Ground-state bootstrap of a tetrahedron of quartic oscillators

On the whole of ℝ⁴, with ħ = 1, H = ½(p_x² + p_y² + p_z² + p_w²) + V and
  V = (x² + y² + z² + w²) + 0.25(x⁴ + y⁴ + z⁴ + w⁴) + 3(xw + xy + xz + yw + yz + zw) + 0.5x.
Bound the ground energy E₀ on both sides.

Bounds, including derived ones, are rounded outwards (lower ones down, upper ones up). Widths, growth factors and percentages come from the printed numbers.

Expanded, V = 0.25x⁴ + 0.25y⁴ + 0.25z⁴ + 0.25w⁴ + x² + 3xy + 3xz + 3xw + y² + 3yz + 3yw + z² + 3zw + w² + 0.5x. The ground state is invariant under (z, w) → (w, z) and (y, z) → (z, y). The partial derivatives of V are
  V_x = x³ + 2x + 3y + 3z + 3w + 0.5
  V_y = y³ + 3x + 2y + 3z + 3w
  V_z = z³ + 3x + 3y + 2z + 3w
  V_w = w³ + 3x + 3y + 3z + 2w
Stationarity, ⟨[H, O]⟩ = 0, gives
  O = xp_x: ⟨p_x²⟩ = ⟨x⁴⟩ + 2⟨x²⟩ + 3⟨xy⟩ + 3⟨xz⟩ + 3⟨xw⟩ + 0.5⟨x⟩
  O = yp_y: ⟨p_y²⟩ = ⟨y⁴⟩ + 3⟨xy⟩ + 2⟨y²⟩ + 3⟨yz⟩ + 3⟨yw⟩
  O = p_x: ⟨x³⟩ + 2⟨x⟩ + 3⟨y⟩ + 3⟨z⟩ + 3⟨w⟩ + 0.5 = 0
  O = p_y: ⟨y³⟩ + 3⟨x⟩ + 2⟨y⟩ + 3⟨z⟩ + 3⟨w⟩ = 0
  O = xp_y − yp_x: −⟨x³y⟩ + ⟨xy³⟩ + 3⟨x²⟩ + 3⟨xz⟩ + 3⟨xw⟩ − 3⟨y²⟩ − 3⟨yz⟩ − 3⟨yw⟩ − 0.5⟨y⟩ = 0
  O = xp_z − zp_x: −⟨x³z⟩ + ⟨xz³⟩ + 3⟨x²⟩ + 3⟨xy⟩ + 3⟨xw⟩ − 3⟨yz⟩ − 3⟨z²⟩ − 3⟨zw⟩ − 0.5⟨z⟩ = 0
So E₀ = ⟨ε⟩, with ε = 0.75x⁴ + 0.75y⁴ + 0.75z⁴ + 0.75w⁴ + 2x² + 6xy + 6xz + 6xw + 2y² + 6yz + 6yw + 2z² + 6zw + 2w² + 0.75x.

Every state has ⟨O†O⟩ ≥ 0, and the ground state also has ⟨O†[H, O]⟩ ≥ 0, as O cannot lower its energy. For O = ∂_x + W, with a polynomial W, these are ⟨P⟩ ≥ 0 and ⟨N⟩ ≥ 0, where
  P = xV_x + W² − W_x, N = ½V_xx − 2WV_x + 0.5|∇W|², and likewise in the other variables.

From above:
  O = ∂_x + 2.3x + 0.1y + 0.1z + 0.1w: N₁ = −4.6x⁴ − 0.2x³y − 0.2x³z − 0.2x³w − 7.7x² − 14.2xy − 14.2xz − 14.2xw − 0.6y² − 1.2yz − 1.2yw − 0.6z² − 1.2zw − 0.6w² − 2.3x − 0.1y − 0.1z − 0.1w + 3.66
  O = ∂_y + 0.1x + 2.2y + 0.2z + 0.2w: N₂ = −0.2xy³ − 4.4y⁴ − 0.4y³z − 0.4y³w − 0.6x² − 13.6xy − 1.8xz − 1.8xw − 7.3y² − 14yz − 14yw − 1.2z² − 2.4zw − 1.2w² + 3.465
  O = ∂_z + 0.1x + 0.2y + 2.2z + 0.2w: N₃ = −0.2xz³ − 0.4yz³ − 4.4z⁴ − 0.4z³w − 0.6x² − 1.8xy − 13.6xz − 1.8xw − 1.2y² − 14yz − 2.4yw − 7.3z² − 14zw − 1.2w² + 3.465
  O = ∂_w + 0.1x + 0.2y + 0.2z + 2.2w: N₄ = −0.2xw³ − 0.4yw³ − 0.4zw³ − 4.4w⁴ − 0.6x² − 1.8xy − 1.8xz − 13.6xw − 1.2y² − 2.4yz − 14yw − 1.2z² − 14zw − 7.3w² + 3.465
  −ε − 0.2N₁ − 0.2N₂ − 0.2N₃ − 0.2N₄ + 0.1V_x = 0.17x⁴ + 0.04x³y + 0.04x³z + 0.04x³w + 0.04xy³ + 0.04xz³ + 0.04xw³ + 0.13y⁴ + 0.08y³z + 0.08y³w + 0.08yz³ + 0.08yw³ + 0.13z⁴ + 0.08z³w + 0.08zw³ + 0.13w⁴ + 0.1x³ − 0.1x² + 0.28xy + 0.28xz + 0.28xw + 0.06y² + 0.32yz + 0.32yw + 0.06z² + 0.32zw + 0.06w² − 0.09x + 0.32y + 0.32z + 0.32w − 2.761
This is −3.4 plus a sum of squares, whose exact Gram matrix has size 15.
Hence E₀ ≤ 3.4.

Give weight 1 to x, y, z and w and weight 2 to each momentum. Both conditions, for all O up to a total weight, and stationarity, for products of two such O, form a semidefinite program in the moments. Its least and greatest ⟨H⟩ bound E₀, and its duals are checked exactly. The width between the bounds is relative to the zero-point energy, E₀ − min V ≈ 3.34.

constraints | free moments | lower | upper | width | seconds
⟨V⟩ with position moments only | 24 | −1.5432 | none | — | 0.04
weight 2, without ⟨O†[H, O]⟩ ≥ 0 | 21 | 0.96 | none | — | 0.06
weight 2 (19 operators) | 32 | 0.96 | 2.70 | 0.52 | 0.1
weight 3 (55 operators) | 107 | 1.775 | 1.99 | 0.064 | 2
weight 4 (140 operators) | 246 | 1.80128 | 1.813 | 0.0035 | 57

Trial states give E₀ ≤ 2.73 (Hartree product) and E₀ ≤ 1.80177 (15 oscillator states a variable). The bootstrap's upper bound passes the first at weight 2.

With constraints left out at weight 3, each bound's distance from the opposite end of the best interval, [1.80128, 1.80177], grows by the factor in brackets:

restriction | lower | upper
momenta appear in no product | 1.761 (×1.5) | 2.59 (×4.2)
no O above weight 2 mixes variables | 1.754 (×1.8) | 2.07 (×1.4)
no O above weight 2 mixes three variables | 1.774 (×1.0) | 1.99 (×1.0)
⟨O†O⟩ only to weight 2 | 0.96 (×31) | 2.68 (×4.7)
no O of weight 3 acts on y, z or w | 1.14 (×25) | 2.56 (×4.0)

The same constraints bound other means. The further columns are uncertified.

mean of | certified at weight 3 | a loose optimum at weight 2, without ⟨O†[H, O]⟩ ≥ 0 | Hartree product state
x | [−0.78, −0.57] | −0.18 | −0.95
y | [0.177, 0.255] | 0.047 | 0.32
x² | [0.84, 1.05] | 1.08 | 1.13
y² | [0.55, 0.74] | 1.12 | 0.39
xy | [−0.305, −0.229] | −0.31 | −0.31
zw | [−0.18, −0.06] | −0.33 | 0.10
x⁴ | [1.53, 2.00] | 1.30 | 2.11
p_x² | [0.84, 0.97] | 0.58 | 1.14

The covariance of x and y is in [−0.21, −0.03], so they are anticorrelated. The variance of x is at least 0.231, so the dipole sum rule makes its polarizability at least 4 × 0.231² ≥ 0.213. A Gaussian with variances 0.22, 0.28, 0.28 and 0.28, centred at (−0.95, 0.32, 0.32, 0.32), gives E₀ ≤ 2.739, above the best upper bound by 28% of the zero-point energy.